The three lowest ³D levels of Be²⁺, with the repulsion screened at κ = 0.15

Two electrons move in continuous space around a fixed nucleus of charge 4. In atomic units,
H = p₁²/2 + p₂²/2 − 4/r₁ − 4/r₂ + exp(−0.15r₁₂)/r₁₂.
The ³D sector has L = 2, even parity and antisymmetry in the positions of 1 and 2. Its continuum starts at E∞ = −8, the 1s energy of Be³⁺. Enclose its lowest levels E₁ ≤ E₂ ≤ E₃, relative to the binding energies Bₖ = E∞ − Eₖ, taking the bound on E₄ from a homotopy.

Bounds and the final ranges are rounded outwards (lower ends down, upper ends up), but Ritz values along the path to the nearest. Gaps, shortfalls and margins come from the printed numbers, unless stated otherwise.

The start. Dropping exp(−0.15r₁₂)/r₁₂ leaves the hydrogenic H(0), whose lowest ³D levels are at least −8.8889 (1s3d), −8.5000 (1s4d), −8.3200 (1s5d), −8.2223 (1s6d), −8.1633 (1s7d), −8.1250 (1s8d), −8.0988 (1s9d), −8.0800 (1s10d), −8.0662 (1s11d), −8.0556 (1s12d) and −8.0474 (1s13d).

The homotopy. H(t) = H(0) + t × exp(−0.15r₁₂)/r₁₂ increases with t, so a lower bound on a level holds for all later t. Each step picks a t at which level j is still under the known bound ρ on level j + 1, and bounds level j by Temple's inequality, Eⱼ ≥ ⟨H⟩ − σ²/(ρ − ⟨H⟩), for a function of 179 terms with variance σ². It starts from H(0)'s level 5, and rounds each bound down:
t | known | ⟨H(t)⟩ | σ² | new
1 | E₅ ≥ −8.1633 | −8.18651 | 1.17e-6 | E₄ ≥ −8.1866
So the index falls from 5 to 4, and that level's Ritz value at t = 1 is −8.1865.

The lowest Ritz values along the path, in the homotopy's space of 179 terms:
t | E₁ | E₂ | E₃ | E₄
0 | −8.8889 | −8.5000 | −8.3200 | −8.2222
0.25 | −8.8122 | −8.4653 | −8.3024 | −8.2124
0.5 | −8.7416 | −8.4335 | −8.2861 | −8.2032
0.75 | −8.6770 | −8.4042 | −8.2710 | −8.1946
1 | −8.6182 | −8.3775 | −8.2570 | −8.1865

Temple and Lehmann. Take the bound on E₄ as ρ = −8.1866. No level lies between E₃ and ρ, so (H − E₃)(H + 8.1866) ≥ 0. Any ψ with ⟨H⟩ < −8.1866 and variance σ² then gives E₃ ≥ ⟨H⟩ − σ²/(−8.1866 − ⟨H⟩). Temple's bound uses the third Rayleigh–Ritz function, and Lehmann's the function that maximizes the right-hand side, among
ψ = [w₂²P(Ω) + w₁w₂P(Ω − 2) + w₁²P(Ω − 4)] exp(−4r₁ − 0.6r₂) + [w₂²P(Ω − 2) + w₁w₂P(Ω − 3)] exp(−4r₁ − 4r₂) − (1 ↔ 2),
where wⱼ = xⱼ + iyⱼ, and each P(n) is any polynomial of degree n in r₁, r₂, r₁₂ (absent for n < 0). The table gives the Ritz upper bound, that function's variance, the two lower bounds, and the gap from Lehmann to Ritz.
Ω | terms | Ritz | σ² | Temple | Lehmann | gap/B₃ | seconds
1 | 4 | −0.44 | 21.6 | – | – | – | 0.05
2 | 12 | −8.2541 | 7.54e-4 | −8.266 | −8.2636 | 0.037 | 0.1
3 | 28 | −8.25693 | 6.95e-4 | −8.2669 | −8.2601 | 0.012 | 0.3
4 | 57 | −8.25699 | 2.67e-4 | −8.2608 | −8.25721 | 8.6e-4 | 0.7
5 | 103 | −8.25703 | 3.61e-5 | −8.25755 | −8.25714 | 4.3e-4 | 2
6 | 171 | −8.2570363 | 3.58e-6 | −8.257088 | −8.257060 | 9.2e-5 | 4
Up to Ω = 1 the Ritz value exceeds −8.1866, so no lower bound is given. Interval arithmetic certifies −8.257060 ≤ E₃ ≤ −8.2570363, and the upper bound gives the scale B₃ ≈ 0.2570.

A certificate of 10 terms:
ψ = (1 − 0.381r₂ + 0.0061r₁₂ + 0.0235r₂² + 0.00000132r₁r₁₂ − 0.000917r₁₂² + 0.0011r₂³ + 0.0000407r₁₂³) w₂² exp(−4r₁ − 0.6r₂) + (−0.394r₂ + 0.745r₁₂) w₂² exp(−4r₁ − 4r₂) − (1 ↔ 2)
has ⟨H⟩ ≈ −8.25124 and σ² ≈ 5.77e-4. Subtracting 5.77e-4/0.06464 gives E₃ ≥ −8.2602, which is 0.012 B₃ short of the upper bound. Refitting without each term in turn, with unrounded coefficients, multiplies the shortfall by 2.5, 1.7, 1.2, 1.1, 1.0, 1.1, 1.1, 1.1, 1.0, 1.4.

Uncertified moments of three trial functions for E₃, where a cusp is the mean logarithmic slope of ψ at contact:
function | Ritz, Ω = 2 | Lehmann, Ω = 2 | Ritz, Ω = 6
⟨r₁⟩ = ⟨r₂⟩ | 6.054 | 6.109 | 5.414
⟨r₁₂⟩ | 11.74 | 11.85 | 10.46
⟨1/r₁₂⟩ | 0.1125 | 0.1080 | 0.1324
cusp in r₁ (Kato's value: −4) | −4.000 | −4.000 | −4.000

Level 2. The lower bound on E₃, rounded down, now serves as ρ = −8.258, with
ψ = [w₂²P(Ω) + w₁w₂P(Ω − 2) + w₁²P(Ω − 4)] exp(−4r₁ − 0.98r₂) + [w₂²P(Ω − 2) + w₁w₂P(Ω − 3)] exp(−4r₁ − 4r₂) − (1 ↔ 2).
Ω | terms | Ritz | σ² | Temple | Lehmann | gap/B₂ | seconds
1 | 4 | −8.335 | 0.0254 | −8.67 | −8.62 | 0.75 | 0.05
2 | 12 | −8.375 | 0.00333 | −8.404 | −8.388 | 0.034 | 0.2
3 | 28 | −8.3774 | 3.48e-4 | −8.3804 | −8.3790 | 0.0042 | 0.3
4 | 57 | −8.37748 | 3.25e-5 | −8.37776 | −8.37769 | 5.6e-4 | 0.7
5 | 103 | −8.377485 | 3.51e-6 | −8.377515 | −8.377505 | 5.3e-5 | 2
6 | 171 | −8.37748559 | 2.48e-7 | −8.3774877 | −8.3774871 | 4.0e-6 | 4
So −8.3774871 ≤ E₂ ≤ −8.37748559, and the upper bound gives the scale B₂ ≈ 0.3775.

A certificate of 9 terms:
ψ = (1 − 0.1r₂ + 0.051r₁₂ − 0.0077r₁r₂ + 0.0077r₁r₁₂ − 0.011r₁₂² − 0.012r₂³ + 0.00063r₁₂³) w₂² exp(−4r₁ − 0.98r₂) + (0.35r₁₂) w₂² exp(−4r₁ − 4r₂) − (1 ↔ 2)
has ⟨H⟩ ≈ −8.37741 and σ² ≈ 4.28e-4. Subtracting 4.28e-4/0.11941 gives E₂ ≥ −8.3810, which is 0.0093 B₂ short of the upper bound. Refitted without each term in turn, the shortfall grows by factors of 14, 1.9, 1.9, 1.1, 1.1, 1.6, 60, 1.4, 1.3.

Where the slack in E₂ is. By quadrature, each range of the larger distance holds these shares of the Ritz function's probability and variance:
max(r₁, r₂) | probability at Ω = 5 | σ² at Ω = 2 | σ² at Ω = 5
below 0.1 | < 0.1% | < 0.1% | < 0.1%
0.1 to 0.9 | 0.2% | 50.4% | 34.2%
0.9 to 7 | 53.8% | 43.3% | 56.6%
7 to 20 | 46.0% | 6.3% | 9.2%
above 20 | < 0.1% | < 0.1% | < 0.1%

Level 1. The lower bound on E₂, rounded down, now serves as ρ = −8.378, with
ψ = [w₂²P(Ω) + w₁w₂P(Ω − 2) + w₁²P(Ω − 4)] exp(−4r₁ − 1.7r₂) + [w₂²P(Ω − 2) + w₁w₂P(Ω − 3)] exp(−4r₁ − 4r₂) − (1 ↔ 2).
Ω | terms | Ritz | σ² | Temple | Lehmann | gap/B₁ | seconds
0 | 1 | −8.388 | 0.276 | −36 | −36 | 45 | 0.03
1 | 4 | −8.5767 | 0.06026 | −8.88 | −8.73 | 0.25 | 0.04
2 | 12 | −8.6127 | 0.0163 | −8.683 | −8.624 | 0.018 | 0.1
3 | 28 | −8.61769 | 0.00246 | −8.628 | −8.61851 | 0.0013 | 0.3
4 | 57 | −8.6181525 | 2.324e-4 | −8.61913 | −8.618209 | 9.1e-5 | 0.8
5 | 103 | −8.6181826 | 1.53e-5 | −8.618247 | −8.6181867 | 6.6e-6 | 2
6 | 171 | −8.618184179 | 8.22e-7 | −8.6181877 | −8.61818452 | 5.5e-7 | 4
At Ω = 2, by the unrounded values, Lehmann gives up about 0.0057 in ⟨H⟩ to cut σ² from 0.0163 to 0.00372. So −8.61818452 ≤ E₁ ≤ −8.618184179, and the upper bound gives the scale B₁ ≈ 0.6182.

A certificate of 8 terms:
ψ = (r₂ + 0.034r₁₂ − 0.24r₂² − 0.063r₁r₂ + 0.062r₁r₁₂ + 0.11r₂³) w₂² exp(−4r₁ − 1.7r₂) + (0.54 + 0.48r₂) w₂² exp(−4r₁ − 4r₂) − (1 ↔ 2)
has ⟨H⟩ ≈ −8.61607 and σ² ≈ 9.40e-4. Subtracting 9.40e-4/0.23807 gives E₁ ≥ −8.6201, which is 0.0031 B₁ short of the upper bound. Refitted without each term in turn, the shortfall grows by factors of 31, 2.6, 3.2, 2.4, 2.4, 9.4, 5.7, 1.4.

What mattered for E₁. With the space at Ω = 5 restricted in one way at a time, the unrounded bounds lie this far from the unrounded Ritz value at Ω = 6, in units of B₁:
restriction | terms | Ritz above | Lehmann below
full space | 103 | 2.4e-6 | 3.9e-6
without exp(−4r₁ − 4r₂) | 80 | 2.9e-5 | 2.7e-5
no r₁₂ in P | 46 | 2.5e-4 | 0.0087
even powers of r₁₂ in P | 65 | 1.5e-5 | 0.0017
P linear in r₁₂ | 75 | 5.0e-6 | 2.6e-4
P quadratic in r₁₂ | 91 | 2.5e-6 | 1.6e-5
only the factor w₂² | 76 | 5.3e-6 | 1.4e-4

What the starting level buys:
start at t = 0 | steps in t | E₄ ≥ | margin over E₃'s upper bound, in B₃
E₄ ≥ −8.2223 | none | −8.2223 | 0.14
E₅ ≥ −8.1633 | 1 | −8.1866 | 0.27
E₆ ≥ −8.125 | 1, 1 | −8.1866 | 0.27
E₇ ≥ −8.0988 | 1, 1, 1 | −8.1866 | 0.27
E₈ ≥ −8.08 | 1, 1, 1, 1 | −8.1866 | 0.27
E₉ ≥ −8.0662 | 1, 1, 1, 1, 1 | −8.1866 | 0.27
E₁₀ ≥ −8.0556 | 1, 1, 1, 1, 1, 1 | −8.1866 | 0.27
E₁₁ ≥ −8.0474 | 1, 1, 1, 1, 1, 1, 1 | −8.1866 | 0.27

What follows. One unit of energy is about 27.211 eV, and the approximate values come from the lower ends. The last 2 columns show how far each lower bound falls short of the best upper one, divided by that level's scale.
k | Bₖ | ≈ Bₖ in eV | H(0) | Lehmann
1 | 0.618184179 to 0.618184520 | 16.8 | 0.44 | 5.5e-7
2 | 0.37748559 to 0.37748710 | 10.3 | 0.32 | 4.0e-6
3 | 0.2570363 to 0.2570600 | 6.99 | 0.24 | 9.2e-5
The fourth ³D level is bound by at most 0.19.